Barta's bound for the XXZ model on an 8-site fragment of the body-centred cubic lattice

For 8 spins 1/2, H = Σ (SᵢˣSⱼˣ + SᵢʸSⱼʸ + 2 SᵢᶻSⱼᶻ) over 10 bonds: 1–2, 1–4, 1–5, 2–6, 2–7, 3–7, 4–6, 5–6, 5–7, 7–8. Bound the lowest energy E with total Sᶻ = 1, and the step from E to the lowest energy with Sᶻ = 2.

Bounds are rounded outwards (lower ones down, upper ones up) unless marked “about”, and the stars' minima are rounded down. Errors and the step's range come from the printed bounds.

Rotating the sublattice {1,6,7} by π about z (Marshall) makes every exchange element −1/2, so E ≥ min Hψ/ψ for any ψ > 0 on the 56 configurations with 3 spins down. If a counts antiparallel bonds, ψ = 1 has Hψ/ψ = 5 − 1.5a. As a is at most 10 and averages 10×2×3×5/(8×7) = 75/14, −10 ≤ E ≤ −3.035.

Take ψ = tᵃ with t = 1.54. Exchanging an antiparallel bond's spins adds −½t^(the change in a) to the diagonal energy. The worst configuration at each a:
a | configurations | down spins of the worst | Hψ/ψ
10 | 1 | {1,6,7} | −5 − ½(4t⁻³ + 4t⁻⁴ + 2t⁻⁵) ≥ −6.019
8 | 1 | {2,4,5} | −3 − ½(2t⁻¹ + 2t⁻³ + 4t⁻⁴) ≥ −4.279
7 | 8 | {1,4,7} | −2 − ½(t³ + 2 + 4t⁻³) ≥ −5.374
6 | 13 | {1,2,7} | −1 − ½(t⁴ + t + 1 + 3t⁻¹) ≥ −6.057
5 | 18 | {1,2,6} | −½(t⁵ + 2 + 2t⁻¹) ≥ −5.981
4 | 14 | {1,3,4} | 1 − ½(2t³ + 2t²) ≥ −5.024
2 | 1 | {3,7,8} | 3 − ½(2t³) ≥ −0.653
So E ≥ −6.057. Raising t worsens the row a = 6, and lowering it a = 10. Numerically, those values of a hold 6.3% and 79% of the true state's weight.

For comparison, a star of d bonds with Sᶻ = m has its lowest level at −Δ/4 − ½√((d+1)²/4 + (Δ² − 1)m²) if |m| ≤ (d − 1)/2, where Δ = 2 is the zz coupling. Its polarized states, at Δd/4, lie higher. H is the sum of the stars of 3 and 4 bonds around {1,6,7}, with the minima −0.5 − ½√(2² + 3×1²) and −0.5 − ½√(2.5² + 3×1.5²), so E ≥ −2×1.823 − 2.303 = −5.949.

The eigenvector certifies −5.70748 ≤ E ≤ −5.70747. Barta's and Rayleigh's bounds, each optimized, with parameters counted after symmetry and errors relative to that upper end:
  tᵃ (1 parameter): −6.029 (5.6%) and −5.360 (6.1%)
  a factor per bond and site (8 parameters): −5.731 (0.41%) and −5.689 (0.32%)
  + pairs at distance 2 (12 parameters): −5.724 (0.29%) and −5.7030 (0.078%)
  + all pairs (12 parameters): −5.724 (0.29%) and −5.7030 (0.078%)
Rayleigh's best t is about 1.972, and at its unrounded value Barta's bound is about −16.4.

With 2 spins down, such functions give [−3.10267, −3.10266]. So by them alone the step lies between −3.10267 + 5.703 = 2.60033 and −3.10266 + 5.724 = 2.62134. That sector's eigenvector certifies [−3.10267, −3.10266], and the two eigenvectors narrow the difference to [2.6048, 2.60482].